Particular solutions in a convex quadrilateral

The vertices are A(0, 0), B(2, 0), C(6, 1) and D(1, 2), anticlockwise. Enclose the lowest eigenvalues of the continuum −∇² with hard walls.

Bounds are rounded outwards (lower ones down, upper ones up), and the relative error ε is rounded up.

In polar coordinates about a corner, with θ = 0 on the next side and continuous across the polygon, write [ν] = J_ν(2.09r) sin νθ. If ν is a multiple of 180°/angle, this vanishes on both adjacent sides. The sum u of the terms below solves −∇²u = 2.09²u exactly, and is fitted to be small on the walls. Every fit starts from an accurate finite-element estimate of the level.

corner | angle | terms | r, θ at (1.8, 1) | value there
A | 63.43° | 0.04[5.675] | 2.059, 29.1° | 0.001
B | 165.96° | 1.27[1.085] − 0.03[2.169] + 0.04[3.254] + 0.55[4.338] + 0.13[5.423] − 1.56[6.507] + 1.8[7.592] | 1.020, 87.3° | 0.717
C | 25.35° | −0.06[7.102] | 4.200, 11.3° | −0.020
D | 105.26° | 0.58[1.710] − 0.25[3.420] + 0.16[5.130] − 0.03[6.841] | 1.281, 65.2° | 0.301

side | u at its midpoint, corner by corner | proved bound on its size along the side
AB | −0.0023 + 0.0034 = 0.0011 | 0.011
BC | 0.0064 − 0.0084 = −0.0020 | 0.0099
CD | 0.0094 + 0.0084 = 0.0178 | 0.019
DA | −0.0058 + 0.0036 = −0.0022 | 0.017

On the disc of radius 0.8 about (1.8, 1), the angular mean of u is 0.999 J₀(2.09r), whose square integrates to 0.999²π×0.8²(J₀² + J₁²), with J₀ = 0.414 and J₁ = 0.576 at the rim. So ‖u‖ ≥ 1.00. Then ε = (wall maximum)√area/‖u‖ ≤ 0.019√6.5/1.00 ≤ 0.049, and Moler–Payne puts a level between 2.09²/(1 ± ε), in [4.16, 4.60]. It is λ₁, since finite elements prove λ₂ ≥ 7.51. Longer sums, with the wavenumber refitted, give:

terms | relative error ε | lower | upper | time
16 | 0.019 | 4.29 | 4.47 | 0.1 s
24 | 0.0022 | 4.368 | 4.388 | 0.2 s
32 | 0.00067 | 4.3752 | 4.3812 | 0.2 s
40 | 0.00023 | 4.3771 | 4.3793 | 0.2 s
48 | 3.6×10⁻⁵ | 4.37803 | 4.37836 | 0.2 s

With one corner left out and all 32 terms placed at the others, ε is 0.022 without B (ν = 1.085), 0.0057 without A (ν = 2.838), 0.0039 without D (ν = 1.710) and 0.00057 without C (ν = 7.102).

Higher levels are enclosed in the same way, and numbered by finite-element bounds on their neighbours.

level | the one before ≤ | the next ≥ | ε, 48 terms | enclosure
2 | 4.38 | 11.1 | 8.4×10⁻⁵ | 7.5940 to 7.5954
3 | 7.60 | 13.2 | 0.00038 | 11.2832 to 11.2918
4 | 11.3 | 15.3 | 0.00030 | 13.4882 to 13.4964